Moment hierarchy for a compass-type model on the triangular lattice, K = (1, 1)

Spins 1/2 with Pauli matrices σ = (X, Y, Z) sit on the infinite triangular lattice. Its 2D cell has two sites (A1, A2), and A1(1,0) is A1 shifted by (1,0) cells. Each cell's six bonds form two symmetry classes:
class 1, K₁ = 1: x-bonds A1–A1(1,0), A2–A2(1,0) (making chains)
class 2, K₂ = 1: y-bonds A1–A2(1,0), A1–A2(1,−1); z-bonds A1–A2, A1–A2(0,−1) (making a connected net)
H = Σ K σᵞᵢσᵞⱼ counts each bond once. Here γ is the bond's own axis. Bound the ground-state energy per site, e.

Bounds and proved ranges are rounded outwards (lower ends down, upper ends up). Gaps and percentages come from the printed numbers.

Let k₁, k₂ be the means of ⟨σᵞσᵞ⟩ over each class. Then e = k₁ + 2k₂. A symmetry that permutes the bonds' axes permutes X, Y and Z with them, by a rotation that includes time reversal if the permutation is odd. Squares give a first bound. Products are symmetrized, so that anticommuting strings cancel, and a string outside H is bounded by ±1.
Call A1 site 0 and A1(1,0), A1(−1,0), A2(1,0), A2(1,−1), A2, A2(0,−1) sites 1 to 6, with T₁ = X₀X₁+X₀X₂ and T₂ = Y₀Y₃+Y₀Y₄+Z₀Z₅+Z₀Z₆. For V = 3.5 + T₁ + T₂,
  0 ≤ V² = 12.25 + 7T₁ + 7T₂ + T₁² + 2T₁T₂ + T₂².
On average T₁ = 2k₁, T₂ = 4k₂, T₁² ≤ 4, T₁T₂ = 0 and T₂² ≤ 8, so 14k₁ + 28k₂ ≥ −24.25.
Multiplying by 1/14 gives e ≥ −1.7322.

Any state bounds e from above. These repeat a unit along the given cell vectors, perhaps with commuting or disjoint gates on top, so that interval arithmetic can evaluate them on the infinite lattice.
optimized unit | repeated by | e ≤
two unentangled spins | (1,0) (0,1) | −1 + 10⁻⁶
two spins with 6 commuting gates exp(−iθSᶻSᶻ), one a bond, in local axes | (1,0) (0,1) | −1.2311
one 16-site cluster | (3,1) (2,−2) | −1.1861
one 16-site cluster joined by three 4-site gates | (4,0) (0,2) | −1.2420

The matrix ⟨P†Q⟩ over any list of operators is positive semidefinite in every state. A ground state averaged over symmetries keeps its energy, so entries can be equated under translations and 8 point operations, and many vanish or coincide by spin symmetries and time reversal. Optimizing over the remaining entries, or moments, is a semidefinite program, whose dual certificate is verified in interval arithmetic. The list is centred on A1, with 1 included, and reach is the sum of an operator's sites' distances from the centre, in bonds. For example, with A1, A1(1,0), A2(1,0), A2 as sites 0 to 3, the matrix's real part includes
P \ Q | X₀ | X₁ | iY₀Z₃ | iZ₀Y₂
X₀ | 1 | k₁ | −k₂ | k₂
X₁ | k₁ | 1 | 0 | 0
iY₀Z₃ | −k₂ | 0 | 1 | 0
iZ₀Y₂ | k₂ | 0 | 0 | 1

rung | operators added (how many) | moments | e ≥ | relative gap to −1.2420 | uncertified k₁, k₂ | seconds
1 | X, Y, Z to reach 1 (21); H's own bond strings to reach 1 (6) | 8 | −1.7321 | 39% | −0.58, −0.58 | <0.1
2 | X, Y, Z to reach 3 (111); H's own bond strings to reach 4 (42) | 111 | −1.7321 | 39% | −0.58, −0.58 | <0.1
3 | other Pauli strings on bonds to reach 3 (240) | 451 | −1.4376 | 16% | −0.49, −0.48 | 0.2
4 | products of spins two steps apart to reach 2 (189) | 1014 | −1.4042 | 13% | −0.47, −0.47 | 0.7
5 | three-spin products to reach 2 (405) | 1317 | −1.3940 | 12% | −0.48, −0.46 | 2
6 | X, Y, Z to reach 5 (273); H's own bond strings to reach 8 (156); other Pauli strings on bonds to reach 4 (336); products of spins two steps apart to reach 3 (405); three-spin products to reach 3 (1053) | 6846 | −1.3662 | 10% | −0.47, −0.45 | 83
Three-spin products live on connected triples.

Starting from rung 5's −1.3940, each group of operators is either dropped or extended by one shell, and the extensions' gains were used to choose rung 6:
operators | e ≥ if dropped | next reach (how many) | moments | e ≥ if extended
X, Y, Z | −1.4203 | 4 (183) | 2081 | −1.3886
H's own bond strings | −1.3957 | 5 (72) | 1471 | −1.3904
other Pauli strings on bonds | −1.4236 | 4 (336) | 1699 | −1.3916
products of spins two steps apart | −1.4166 | 3 (405) | 2225 | −1.3875
three-spin products | −1.4042 | 3 (1053) | 3004 | −1.3835
Dropping other Pauli strings on bonds costs most, 0.0296 or 19% of that rung's gap. Of the extensions that were run, that of three-spin products gains most, 0.0105 or 6.9% of that rung's gap.

Rung 6 raises the −1.7322 worked out above to −1.3662, with a separate certificate that isn't printed. So −1.3662 ≤ e ≤ −1.2420, which is 0.2420 to 0.3662 below the unentangled state's −1. Diagonalizing 16 sites with periods (3,1) (2,−2) gives an uncertified −1.3055. Minimizing and maximizing a mean under rung 5 and e ≤ −1.2420 bounds it too.
symmetry-averaged mean | rung 6, uncertified | best trial state | proved range
k₁ | −0.465 | −0.250 | −0.913 to −0.047
k₂ | −0.451 | −0.496 | −0.598 to −0.164

At other values of K₂, rung 5 and a state with commuting gates, its repeating unit and angles chosen afresh for each row, give these bounds, beside the rung's uncertified means:
K₂ | e ≥ | e ≤ | relative gap | k₁ | k₂
0.25 | −1.0172 | −1.0155 | 0.17% | −0.98 | −0.07
0.5 | −1.0773 | −1.0612 | 1.5% | −0.90 | −0.17
0.75 | −1.1981 | −1.1326 | 5.8% | −0.72 | −0.32
1.25 | −1.6425 | −1.4903 | 10% | −0.33 | −0.53
1.5 | −1.9133 | −1.7562 | 8.9% | −0.25 | −0.55
2 | −2.4806 | −2.2985 | 7.9% | −0.17 | −0.58